Levels of a harmonic trap with a Gaussian dimple, bounded by its classical partition function

In the continuum in three dimensions, H = −½∇² + V(r) (ħ = 1, unit mass), with V(r) = r²/2 − e^(−0.5r²). Bound the lowest level E for ℓ = 0, 1, 2, 5, 6, 7 and 8, from integrals of the Boltzmann factor e^(−tV). Errors, in brackets, are relative to the kinetic energy.

Bounds are rounded outwards (lower ones down, upper ones up). Errors come from the printed numbers, unless stated otherwise.

Dividing out r^ℓ makes each of these levels a ground state in D = 3 + 2ℓ dimensions. There the classical partition function is Z = cJ/(0.5t)^(D/2), with J = ∫r^(D−1) e^(−tV) dr and c = 2^(1−D)/Γ(D/2). Golden–Thompson gives e^(−tE) ≤ Z for every t (Symanzik's bound). One can instead bound the kinetic energy by the density's entropy (log-Sobolev), and then use Gibbs' variational principle. That raises the bound to E ≥ (D ln(e/2) − ln Z)/t, which is exact for an oscillator. For comparison, Hardy's inequality gives E ≥ min[V + 0.125(D − 2)²/r²]. From above, ψ = e^(−tV/2) has the energy ⟨V⟩ + 0.125t²⟨V′²⟩, where V′ = r + r e^(−0.5r²). Integrals are enclosed in interval arithmetic, and errors are measured from the middle of a validated node count's interval.

For ℓ = 0, D = 3, c = 1/(2√π) and 0.93068 < E < 0.93069, with a kinetic energy near 0.892.
- Hardy's inequality gives the minimum of V + 0.125/r², at r ≈ 0.61, so E ≥ −0.309 (139%).
- Symanzik, at t = 2.2: J ≈ 1.524 and ln Z ≈ −0.987, so E ≥ 0.448 (54%).
- Log-Sobolev, at t = 1.7: J ≈ 1.44392, so tE is at least about 0.92056 + 0.65437, and E ≥ 0.9264 (0.48%). Numerically, Gibbs' step causes 77% of the unrounded error.
- The trial state, at t = 1.7: ⟨V⟩ ≈ 0.0296 and ⟨V′²⟩ ≈ 2.53184, so E ≤ 0.945 (1.6%).

The log-Sobolev bound in the other sectors:
ℓ | c | t | J | ln Z | lower
1 | 1/(12√π) | 1.77 | 1.73154 | −2.20284 | 2.1113 (0.40%)
2 | 1/(120√π) | 1.84 | 3.50946 | −3.81256 | 3.2394 (0.28%)
5 | 1/(665280√π) | 1.95 | 195.992 | −8.53769 | 6.4239 (0.060%)
6 | 1/(17297280√π) | 1.97 | 1154.99 | −10.07323 | 7.4497 (0.032%)
7 | 1/(518918400√π) | 1.98 | 8155.554 | −11.547740 | 8.46678 (0.016%)
8 | 1/(17643225600√π) | 1.985 | 66888.30 | −12.983685 | 9.47802 (0.0084%)

The other two lower bounds, the trial state's upper bound, and the true level with its uncertified kinetic energy:
ℓ | Hardy | Symanzik | trial state | E between | ⟨T⟩
1 | 0.98 (81%) | 1.35 (54%) | 2.136 (1.4%) | 2.11694 and 2.11695 | 1.41
2 | 2.18 (56%) | 2.21 (54%) | 3.264 (1.0%) | 3.24474 and 3.24475 | 1.90
5 | 5.43 (30%) | 4.64 (54%) | 6.4335 (0.23%) | 6.42589 and 6.42590 | 3.33
6 | 6.45 (26%) | 5.41 (54%) | 7.4558 (0.13%) | 7.45092 and 7.45093 | 3.81
7 | 7.47 (23%) | 6.17 (53%) | 8.4705 (0.070%) | 8.467475 and 8.467476 | 4.30
8 | 8.48 (21%) | 6.93 (53%) | 9.4802 (0.037%) | 9.478419 and 9.478420 | 4.78

Hardy beats Symanzik for ℓ = 5, 6, 7 and 8, but never beats log-Sobolev here.